Be³⁺ in a 120° wedge of a ball with a harmonic potential and a Robin wall: Temple and Lehmann bounds

In atomic units, H = −½∇² − 4/r + 0.125r² acts in the 3D continuum region r < 2, 0 < φ < 2π/3, with ∂ψ/∂r = −½ψ at r = 2 and ψ = 0 on the flat part of the boundary. The wave function is regular at r = 0. Enclose E, the lowest level with the angular factor (sin θ)^(3/2) sin(3φ/2). Levels are counted within that sector.

Bounds, including intermediate ones, are rounded outwards (lower ones down, upper ones up). Gaps and percentages come from the printed numbers.

If E < ρ ≤ E₂, the second level, then (H − E)(H − ρ) ≥ 0. That gives Temple's E ≥ ⟨H⟩ − variance/(ρ − ⟨H⟩) whenever ⟨H⟩ < ρ. A polynomial with one node whose local energy Hψ/ψ is proved to exceed 1.86 shows that E₂ does too. Rounding down, take ρ = 1.8.

The angular factor is an eigenfunction of the angular Laplacian with eigenvalue −15/4. Put r = 2x and write the radial function as r^(3/2) f(x). On 0 < x < 1,
  Hf = [−x f″ − 5f′ − (16 − 4x³)f]/(8x).
The measure is x⁵ dx, and f needs f′(1) = −(5/2)f(1). The first three basis functions are
  f₁ = 7 − 5x,  Hf₁ = −(87/8)/x + 10 + (7/2)x² − (5/2)x³
  f₂ = 9x − 7x²,  Hf₂ = −(45/8)/x − 15/2 + 14x + (9/2)x³ − (7/2)x⁴
  f₃ = 11x² − 9x³,  Hf₃ = −33/2 + (13/8)x + 18x² + (11/2)x⁴ − (9/2)x⁵
i, j | ⟨fᵢ, fⱼ⟩ | ⟨fᵢ, Hfⱼ⟩ | ⟨Hfᵢ, Hfⱼ⟩
1, 1 | 31/24 | −1531/1260 | 253987/126720
1, 2 | 41/36 | −5787/6160 | 636161/329472
2, 2 | 41/40 | −18499/27720 | 372919/183040
1, 3 | 73/72 | −18321/24640 | 10921583/5765760
2, 3 | 51/55 | −123913/262080 | 1409181/640640
3, 3 | 17/20 | −49013/180180 | 87041/33280

Alone, f₁ has ⟨H⟩ = −3062/3255 ≈ −0.94071 and variance 0.66680. Subtracting 0.66680/2.7407 ≈ 0.24330 gives E ≥ −1.185.
The 2×2 secular equation 1686740ε² − 2032404ε − 4496033 = 0 has roots −1.1377 and 2.3428 (rounded up), so E ≤ −1.1377. Lehmann's vector, which maximizes the Temple bound, is near
  f = 2f₁ − f₂ = 14 − 19x + 7x²,
  Hf = −(129/8)/x + 55/2 − 14x + 7x² − (19/2)x³ + (7/2)x⁴,
with ⟨H⟩ = −49061/45353 ≈ −1.0818 and variance 0.2547. Subtracting 0.2547/2.882 ≈ 0.0884 gives E ≥ −1.1702.
The 3×3 secular equation ε³ − 9.69252ε² + 4.20101ε + 19.5362 ≈ 0 has roots −1.1619, 1.8718 and 8.9828 (rounded up), so E ≤ −1.1619. Lehmann's vector is near
  f = 5f₁ − 4f₂ + f₃ = 35 − 61x + 39x² − 9x³,
  Hf = −(255/8)/x + 127/2 − (435/8)x + (71/2)x² − (61/2)x³ + (39/2)x⁴ − (9/2)x⁵,
with ⟨H⟩ ≈ −1.1036 and variance 0.1884. Subtracting 0.1884/2.904 ≈ 0.0649 gives E ≥ −1.1685.

More polynomials close the gap, which is given relative to Δ = E₂ − E ≈ 3.03:
functions | Ritz upper | Temple with Ritz's vector | Lehmann lower | gap/Δ | seconds
1 | −0.94 | −1.19 | −1.19 | 0.083 | 0.002
2 | −1.137 | −1.215 | −1.169 | 0.011 | 0.002
3 | −1.1619 | −1.1724 | −1.1685 | 0.0022 | 0.003
4 | −1.16343 | −1.16403 | −1.16396 | 1.7e-4 | 0.004
6 | −1.16348709 | −1.16348766 | −1.16348757 | 1.6e-7 | 0.007
8 | −1.16348711858 | −1.16348711884 | −1.16348711878 | 6.6e-11 | 0.01

At ρ = 1.8, raising the lower bound from −1.1685 to −1.16348711878 closes 76% of the 3-function gap.

Local-energy bounds on the same level with ∂ψ/∂r = −σψ at r = 2:
σ | lower | upper
0 | −1.4403 | −1.4402
0.5 | −1.1635 | −1.1634
5 | −0.4937 | −0.4936
∞ (ψ = 0) | −0.2361 | −0.2360